14 free fermions in a floor plan of eleven rectangles

A · B C
D E F G
H I · ·
J K · ·

The lettered columns are 2, 2, 1 and 3 wide, and the rows, from the top, 2, 3, 2 and 1 high. Spinless fermions fill the lowest 14 levels λₙ of the continuum −∇² in their union, which has hard walls. Bound each level and the total energy. What would spin change?

Bounds are rounded outwards (lower ones down, upper ones up). Gaps and percentages come from the printed bounds.

With area 48, the Li–Yau bound on the sum is 2π×14²/48 ≥ 25.65. Cutting the region into rectangles, and freeing each side that isn't entirely wall, lowers every level. A rectangle's levels are π² times the sum of (half-waves/length)² along x and y:

piece | size | hard on | levels/π²
A | 2×2 | left, right, top | (1/2)² + (1/4)² = 5/16; too high: (1/2)² + (3/4)² = 13/16
BCFG | 4×5 | right, bottom, top | (1/8)² + (1/5)² = 89/1600; (1/8)² + (2/5)² = 281/1600; (3/8)² + (1/5)² = 289/1600; (3/8)² + (2/5)² = 481/1600; (1/8)² + (3/5)² = 601/1600; too high: (5/8)² + (1/5)² = 689/1600
DEHIJK | 4×6 | left, bottom | (1/8)² + (1/12)² = 13/576; (1/8)² + (1/4)² = 5/64; (3/8)² + (1/12)² = 85/576; (1/8)² + (5/12)² = 109/576; (3/8)² + (1/4)² = 13/64; (3/8)² + (5/12)² = 181/576; (1/8)² + (7/12)² = 205/576; (5/8)² + (1/12)² = 229/576; too high: (5/8)² + (1/4)² = 29/64

Hard partitions raise every level:

piece | size | levels/π²
A | 2×2 | (1/2)² + (1/2)² = 1/2; too high: (1/2)² + 1 = 5/4
BCFG | 4×5 | (1/4)² + (1/5)² = 41/400; (1/4)² + (2/5)² = 89/400; (1/2)² + (1/5)² = 29/100; (1/2)² + (2/5)² = 41/100; (1/4)² + (3/5)² = 169/400; too high: (3/4)² + (1/5)² = 241/400
DEHIJK | 4×6 | (1/4)² + (1/6)² = 13/144; (1/4)² + (1/3)² = 25/144; (1/2)² + (1/6)² = 5/18; (1/4)² + (1/2)² = 5/16; (1/2)² + (1/3)² = 13/36; (1/2)² + (1/2)² = 1/2; (1/4)² + (2/3)² = 73/144; (3/4)² + (1/6)² = 85/144; too high: (3/4)² + (1/3)² = 97/144

Crouzeix–Raviart levels μₙ on triangles of diameter at most h give 1/λₙ ≤ 1/μₙ + (0.1893h)² (Liu). This proves λ₁₆ ≥ 5.78, which lets the Lehmann–Goerisch method turn 15 piecewise polynomial Ritz functions into lower bounds. Level by level, there are four lower bounds and two upper ones:

n | ≥ cut | ≥ enclosing 8×8 box | ≥ Liu | ≥ Lehmann | ≤ Ritz | ≤ partitioned
1 | 0.222 | 0.308 | 0.725 | 0.73205 | 0.73206 | 0.892
2 | 0.548 | 0.771 | 0.931 | 0.93668 | 0.93669 | 1.012
3 | 0.771 | 0.771 | 1.508 | 1.51935 | 1.51936 | 1.714
4 | 1.456 | 1.233 | 1.882 | 1.90077 | 1.90078 | 2.196
5 | 1.733 | 1.542 | 2.256 | 2.27653 | 2.27654 | 2.742
6 | 1.782 | 1.542 | 2.593 | 2.62707 | 2.62709 | 2.863
7 | 1.867 | 2.004 | 2.792 | 2.82419 | 2.82421 | 3.085
8 | 2.004 | 2.004 | 3.186 | 3.21951 | 3.21953 | 3.565
9 | 2.967 | 2.621 | 3.557 | 3.60632 | 3.60635 | 4.047
10 | 3.084 | 2.621 | 3.840 | 3.89139 | 3.89142 | 4.170
11 | 3.101 | 2.775 | 4.004 | 4.05891 | 4.05897 | 4.935
12 | 3.512 | 3.084 | 4.427 | 4.49842 | 4.49854 | 4.935
13 | 3.707 | 3.084 | 4.695 | 4.77739 | 4.77760 | 5.004
14 | 3.923 | 3.855 | 4.884 | 4.97368 | 4.97397 | 5.826

Below, bracketing sums the cut and partitioned columns, and the finer Liu row and the last row sum theirs. The other rows are separate runs. Rows with a polynomial degree use Lehmann–Goerisch and Ritz, on meshes that are plain or graded towards the re-entrant corners. Liu's totals are compared with the last upper bound.

method | size | total ≥ | total ≤ | gap/upper | time
bracketing | 3 and 3 pieces | 30.6 | 47.0 | 35% | –
Liu, h = 1.0 | 362 edges | 34.93 | – | 17% | 40 ms
Liu, h = 0.25 | 6056 edges | 41.28 | – | 1.3% | 0.6 s
degree 2 | 107 functions | no bound, as Ritz value 15 is 5.936 | 44.07 | – | 5 ms
degree 3 | 256 functions | 40.9 | 42.1 | 2.9% | 20 ms
degree 3, graded | 562 functions | 41.48 | 41.95 | 1.1% | 30 ms
degree 5, graded | 2486 functions | 41.84226 | 41.84311 | 0.0020% | 0.1 s

With spin ½, the 14 particles can share orbitals.

up, down | lower | upper | share of the polarized energy
13, 1 | 37.600 | 37.602 | 90%
12, 2 | 33.759 | 33.761 | 81%
11, 3 | 30.780 | 30.782 | 74%
10, 4 | 28.622 | 28.623 | 68%
9, 5 | 27.007 | 27.009 | 65%
8, 6 | 26.028 | 26.029 | 62%
7, 7 | 25.633 | 25.634 | 61%